Barta's bound for the Heisenberg model on a 12-site fragment of the simple cubic lattice

For 12 spins 1/2, H = Σ Sᵢ·Sⱼ over 18 bonds: 1–2, 1–3, 2–4, 3–4, 3–8, 4–5, 4–6, 4–9, 5–7, 5–10, 6–7, 6–11, 7–12, 8–9, 9–10, 9–11, 10–12, 11–12. Bound the lowest energy E with total Sᶻ = 0, and the step from E to the lowest energy with Sᶻ = 1.

Bounds are rounded outwards (lower ones down, upper ones up) unless marked “about”. Errors and the step's range come from the printed bounds.

Rotating the sublattice {1,4,7,8,10,11} by π about z (Marshall) makes every exchange element −1/2, so E ≥ min Hψ/ψ for any ψ > 0 on the 924 configurations with 6 spins down. By Lieb–Mattis the ground state has spin (6 − 6)/2 = 0, so E is its energy. If a counts antiparallel bonds, ψ = 1 has Hψ/ψ = 4.5 − a. As a is at most 18 and averages 18×2×6×6/(12×11) = 108/11, −13.5 ≤ E ≤ −5.318.

Take ψ = tᵃ with t = 1.28. Exchanging an antiparallel bond's spins adds −½t^(the change in a) to the diagonal energy. The worst configuration at each a:
a | configurations | down spins of the worst | Hψ/ψ
18 | 2 | {1,4,7,8,10,11} | −4.5 − ½(t⁻² + 2t⁻³ + 8t⁻⁴ + 3t⁻⁵ + 3t⁻⁶ + t⁻⁷) ≥ −7.639
16 | 2 | {2,4,7,8,10,11} | −3.5 − ½(t² + t⁻¹ + t⁻² + 10t⁻⁴ + 3t⁻⁵) ≥ −7.315
15 | 6 | {2,3,4,7,10,11} | −3 − ½(t + 1 + 2t⁻¹ + 2t⁻² + 2t⁻³ + 7t⁻⁴) ≥ −7.313
14 | 26 | {2,3,7,9,10,11} | −2.5 − ½(t + 3 + t⁻¹ + 6t⁻² + 2t⁻³ + t⁻⁴) ≥ −7.525
13 | 32 | {1,2,7,8,10,11} | −2 − ½(t⁵ + t + t⁻¹ + 5t⁻² + 2t⁻³ + 3t⁻⁴) ≥ −7.311
12 | 98 | {1,5,7,8,10,11} | −1.5 − ½(t⁶ + 2 + 3t⁻¹ + 4t⁻² + t⁻³ + t⁻⁴) ≥ −7.517
11 | 160 | {1,7…11} | −1 − ½(t⁷ + t + 3 + t⁻¹ + 4t⁻² + t⁻⁴) ≥ −7.753
10 | 184 | {1,4,5,6,9,10} | −0.5 − ½(t⁴ + 3t² + 2t + 2 + t⁻¹ + t⁻²) ≥ −7.276
9 | 176 | {1,5,7,8,9,10} | −½(t⁴ + 2t³ + 2t² + t + 2 + t⁻¹) ≥ −7.109
8 | 142 | {2,3,4,5,9,10} | 0.5 − ½(t⁶ + 2t⁴ + t³ + 2 + 2t⁻¹) ≥ −7.214
7 | 70 | {2…7} | 1 − ½(t⁷ + 3t⁴ + t + 1 + t⁻¹) ≥ −7.372
6 | 20 | {3,4,5,8,9,10} | 1.5 − ½(t⁵ + 3t⁴ + 2t³) ≥ −6.342
5 | 4 | {1…5,8} | 2 − ½(t⁴ + t³ + 3t²) ≥ −2.849
4 | 2 | {1,2,3,4,8,9} | 2.5 − ½(2t⁴ + 2t³) ≥ −2.282
So E ≥ −7.753. Raising t worsens the row a = 11, and lowering it a = 18. Numerically, those values of a hold 14% and 20% of the true state's weight.

For comparison, H is the sum of the stars of 2, 3 and 5 bonds around {1,4,7,8,10,11}, with the minima −(2 + 2)/4, −(3 + 2)/4 and −(5 + 2)/4, so E ≥ −2×1 − 3×1.25 − 1.75 = −7.5.

The eigenvector certifies −6.96525 ≤ E ≤ −6.96524. Barta's and Rayleigh's bounds, each optimized, with parameters counted after symmetry and errors relative to that upper end:
  tᵃ (1 parameter): −7.689 (10%) and −6.703 (3.8%)
  a factor per bond (13 parameters): −7.427 (6.6%) and −6.829 (2.0%)
  + pairs at distance 2 (30 parameters, 0.1 s): −7.248 (4.1%) and −6.913 (0.75%)
  + all pairs (38 parameters, 0.2 s): −7.201 (3.4%) and −6.936 (0.42%)
Rayleigh's best t is about 1.388, and at its unrounded value Barta's bound is about −11.1.

With 5 spins down, such functions give [−6.713, −6.367]. So by them alone the singlet–triplet gap lies between −6.713 + 6.936 = 0.223 and −6.367 + 7.201 = 0.834. That sector's eigenvector certifies [−6.39344, −6.39343], and the two eigenvectors narrow the difference to [0.5718, 0.57182].